Five spins coupled to three boson modes

X and Z are Pauli matrices, a string is a product of them, and a₁, a₂ and a₃ annihilate bosons. Enclose the lowest eigenvalue E₀ of
  (a) H = −2Z₁Z₂ − 2Z₂Z₄ − 2X₁ − 4X₂ − X₃ − 4X₄ − X₅ + a₁†a₁ + (a₁ + a₁†)(2Z₁ + Z₂ + 2Z₃ + Z₄) + 2a₂†a₂ + (a₂ + a₂†)(2Z₁ + Z₃ − Z₅) + a₃†a₃ + (a₃ + a₃†)(2Z₂ + 2Z₃ − Z₄ + 2Z₅)
  (b) H = Z₁Z₂ − Z₂Z₄ − 4X₁ − X₂ − X₃ − 4X₄ − 3X₅ + a₁†a₁ + (a₁ + a₁†)(2Z₁ + 2Z₂ + 2Z₃ + 2Z₄) + 2a₂†a₂ + (a₂ + a₂†)(Z₁ + 2Z₃ + Z₅) + 4a₃†a₃ + (a₃ + a₃†)(Z₂ + Z₃ + Z₄ − Z₅)
  (c) H = −2Z₁Z₂ + Z₂Z₄ − 3X₁ − 4X₂ − 4X₃ − X₄ − 2X₅ + a₁†a₁ + (a₁ + a₁†)(Z₁ + 2Z₂ + Z₃ + Z₄) + 4a₂†a₂ + (a₂ + a₂†)(Z₁ + Z₃ + Z₅) + 2a₃†a₃ + (a₃ + a₃†)(Z₂ + 2Z₃ + Z₄ + Z₅)

Bounds are rounded outwards (lower ones down, upper ones up). Percentages come from the rounded numbers as printed.

(a) A mode of frequency ω that couples to a spin operator Q has ωa†a + (a + a†)Q = ω(a + Q/ω)†(a + Q/ω) − Q²/ω. The first term is nonnegative, and is dropped. Here Q²/ω is
  (2Z₁ + Z₂ + 2Z₃ + Z₄)²/1 = 10 + 4Z₁Z₂ + 8Z₁Z₃ + 4Z₁Z₄ + 4Z₂Z₃ + 2Z₂Z₄ + 4Z₃Z₄, for a₁
  (2Z₁ + Z₃ − Z₅)²/2 = 3 + 2Z₁Z₃ − 2Z₁Z₅ − Z₃Z₅, for a₂
  (2Z₂ + 2Z₃ − Z₄ + 2Z₅)²/1 = 13 + 8Z₂Z₃ − 4Z₂Z₄ + 8Z₂Z₅ − 4Z₃Z₄ + 8Z₃Z₅ − 4Z₄Z₅, for a₃
so H ≥ −26 + K, with K = −6Z₁Z₂ − 2X₁ − 4X₂ − X₃ − 4X₄ − X₅ − 10Z₁Z₃ − 4Z₁Z₄ − 12Z₂Z₃ + 2Z₁Z₅ − 7Z₃Z₅ − 8Z₂Z₅ + 4Z₄Z₅. On any set of mutually anticommuting strings P, Σ⟨P⟩² ≤ 1, because the operator Σ⟨P⟩P has the mean Σ⟨P⟩² and squares to that same number. These inequalities can be added with weights. The weighted sets
  1 × {Z₁Z₂, X₁}
  2 × {Z₁Z₂, X₂}
  5 × {X₁, Z₁Z₃}
  6 × {X₂, Z₂Z₃}
  2 × {X₄, Z₁Z₄}
  1 × {X₅, Z₁Z₅}
  3 × {X₂, Z₂Z₅}
  1 × {X₅, Z₂Z₅}
  3 × {X₃, Z₃Z₅}
  1 × {X₅, Z₃Z₅}
  2 × {X₄, Z₄Z₅}
add up to 3⟨Z₁Z₂⟩² + 6⟨X₁⟩² + 11⟨X₂⟩² + 3⟨X₃⟩² + 4⟨X₄⟩² + 3⟨X₅⟩² + 5⟨Z₁Z₃⟩² + 2⟨Z₁Z₄⟩² + 6⟨Z₂Z₃⟩² + ⟨Z₁Z₅⟩² + 4⟨Z₃Z₅⟩² + 4⟨Z₂Z₅⟩² + 2⟨Z₄Z₅⟩² ≤ 27. By Cauchy–Schwarz, with each squared coupling divided by its coefficient in that sum,
  ⟨K⟩² ≤ 27·(36/3 + 4/6 + 16/11 + 1/3 + 16/4 + 1/3 + 100/5 + 16/2 + 144/6 + 4 + 49/4 + 64/4 + 16/2) = 131913/44,
so E₀ ≥ −80.7543.

For an upper bound, give the spins (⟨Z⟩, ⟨X⟩) = (1, 0), (1, 0), (1, 0), (0, 1), (1, 0), so that ⟨Q⟩ is 5 for a₁, 2 for a₂ and 6 for a₃. A coherent state with a = −⟨Q⟩/ω adds −⟨Q⟩²/ω, and ⟨H⟩ = −2 − 4 − 25 − 0.5·4 − 36 = −69.

Hence −80.7543 ≤ E₀ ≤ −69, a gap of 17% of the trial energy's depth below the mean over all spin states with no bosons (at 0).

(b) Here Q²/ω is
  (2Z₁ + 2Z₂ + 2Z₃ + 2Z₄)²/1 = 16 + 8Z₁Z₂ + 8Z₁Z₃ + 8Z₁Z₄ + 8Z₂Z₃ + 8Z₂Z₄ + 8Z₃Z₄, for a₁
  (Z₁ + 2Z₃ + Z₅)²/2 = 3 + 2Z₁Z₃ + Z₁Z₅ + 2Z₃Z₅, for a₂
  (Z₂ + Z₃ + Z₄ − Z₅)²/4 = 1 + (1/2)Z₂Z₃ + (1/2)Z₂Z₄ − (1/2)Z₂Z₅ + (1/2)Z₃Z₄ − (1/2)Z₃Z₅ − (1/2)Z₄Z₅, for a₃
so H ≥ −20 + K, with K = −7Z₁Z₂ − (19/2)Z₂Z₄ − 4X₁ − X₂ − X₃ − 4X₄ − 3X₅ − 10Z₁Z₃ − 8Z₁Z₄ − (17/2)Z₂Z₃ − (17/2)Z₃Z₄ − Z₁Z₅ − (3/2)Z₃Z₅ + (1/2)Z₂Z₅ + (1/2)Z₄Z₅. The weighted sets
  8 × {Z₁Z₂, X₁}
  12 × {X₁, Z₁Z₃}
  6 × {X₂, Z₂Z₃}
  4 × {X₃, Z₂Z₃}
  4 × {X₁, Z₁Z₄}
  5 × {X₄, Z₁Z₄}
  11 × {Z₂Z₄, X₄}
  2 × {X₃, Z₃Z₄}
  8 × {X₄, Z₃Z₄}
  2 × {X₅, Z₁Z₅}
  1 × {X₅, Z₂Z₅}
  2 × {X₅, Z₃Z₅}
  1 × {X₅, Z₄Z₅}
add up to 8⟨Z₁Z₂⟩² + 11⟨Z₂Z₄⟩² + 24⟨X₁⟩² + 6⟨X₂⟩² + 6⟨X₃⟩² + 24⟨X₄⟩² + 6⟨X₅⟩² + 12⟨Z₁Z₃⟩² + 9⟨Z₁Z₄⟩² + 10⟨Z₂Z₃⟩² + 10⟨Z₃Z₄⟩² + 2⟨Z₁Z₅⟩² + 2⟨Z₃Z₅⟩² + ⟨Z₂Z₅⟩² + ⟨Z₄Z₅⟩² ≤ 66. By Cauchy–Schwarz,
  ⟨K⟩² ≤ 66·(49/8 + (361/4)/11 + 16/24 + 1/6 + 1/6 + 16/24 + 9/6 + 100/12 + 64/9 + (289/4)/10 + (289/4)/10 + 1/2 + (9/4)/2 + (1/4)/1 + (1/4)/1) = 98041/30,
so E₀ ≥ −77.1668.

For an upper bound, give the spins (⟨Z⟩, ⟨X⟩) = (1, 0), (1, 0), (1, 0), (1, 0), (0.6, 0.8), so that ⟨Q⟩ is 8 for a₁, 3.6 for a₂ and 2.4 for a₃. Then ⟨H⟩ = 1 − 1 − 3·0.8 − 64 − 0.5·12.96 − 0.25·5.76 = −74.32.

Hence −77.1668 ≤ E₀ ≤ −74.32, a gap of 3.8% of the trial energy's depth below the mean over all spin states with no bosons (at 0).

(c) Here Q²/ω is
  (Z₁ + 2Z₂ + Z₃ + Z₄)²/1 = 7 + 4Z₁Z₂ + 2Z₁Z₃ + 2Z₁Z₄ + 4Z₂Z₃ + 4Z₂Z₄ + 2Z₃Z₄, for a₁
  (Z₁ + Z₃ + Z₅)²/4 = 3/4 + (1/2)Z₁Z₃ + (1/2)Z₁Z₅ + (1/2)Z₃Z₅, for a₂
  (Z₂ + 2Z₃ + Z₄ + Z₅)²/2 = 7/2 + 2Z₂Z₃ + Z₂Z₄ + Z₂Z₅ + 2Z₃Z₄ + 2Z₃Z₅ + Z₄Z₅, for a₃
so H ≥ −45/4 + K, with K = −6Z₁Z₂ − 4Z₂Z₄ − 3X₁ − 4X₂ − 4X₃ − X₄ − 2X₅ − (5/2)Z₁Z₃ − 2Z₁Z₄ − 6Z₂Z₃ − 4Z₃Z₄ − (1/2)Z₁Z₅ − (5/2)Z₃Z₅ − Z₂Z₅ − Z₄Z₅. The weighted sets
  12 × {Z₁Z₂, X₁}
  1 × {X₁, Z₁Z₃}
  4 × {X₃, Z₁Z₃}
  9 × {X₂, Z₂Z₃}
  3 × {X₃, Z₂Z₃}
  4 × {X₄, Z₁Z₄}
  8 × {Z₂Z₄, X₂}
  8 × {X₃, Z₃Z₄}
  1 × {X₅, Z₁Z₅}
  2 × {X₅, Z₂Z₅}
  1 × {X₃, Z₃Z₅}
  4 × {X₅, Z₃Z₅}
  2 × {X₅, Z₄Z₅}
add up to 12⟨Z₁Z₂⟩² + 8⟨Z₂Z₄⟩² + 13⟨X₁⟩² + 17⟨X₂⟩² + 16⟨X₃⟩² + 4⟨X₄⟩² + 9⟨X₅⟩² + 5⟨Z₁Z₃⟩² + 4⟨Z₁Z₄⟩² + 12⟨Z₂Z₃⟩² + 8⟨Z₃Z₄⟩² + ⟨Z₁Z₅⟩² + 5⟨Z₃Z₅⟩² + 2⟨Z₂Z₅⟩² + 2⟨Z₄Z₅⟩² ≤ 59. By Cauchy–Schwarz,
  ⟨K⟩² ≤ 59·(36/12 + 16/8 + 9/13 + 16/17 + 16/16 + 1/4 + 4/9 + (25/4)/5 + 4/4 + 36/12 + 16/8 + (1/4)/1 + (25/4)/5 + 1/2 + 1/2) = 2121463/1989,
so E₀ ≥ −43.9089.

For an upper bound, give the spins (⟨Z⟩, ⟨X⟩) = (−0.96, 0.28), (−0.96, 0.28), (−0.96, 0.28), (−1, 0), (−0.96, 0.28), so that ⟨Q⟩ is −4.84 for a₁, −2.88 for a₂ and −4.84 for a₃. Then ⟨H⟩ = −2·(−0.96)·(−0.96) + (−0.96)·(−1) − 3·0.28 − 4·0.28 − 4·0.28 − 2·0.28 − 23.4256 − 0.25·8.2944 − 0.5·23.4256 = −41.7352.

Hence −43.9089 ≤ E₀ ≤ −41.7352, a gap of 5.2% of the trial energy's depth below the mean over all spin states with no bosons (at 0).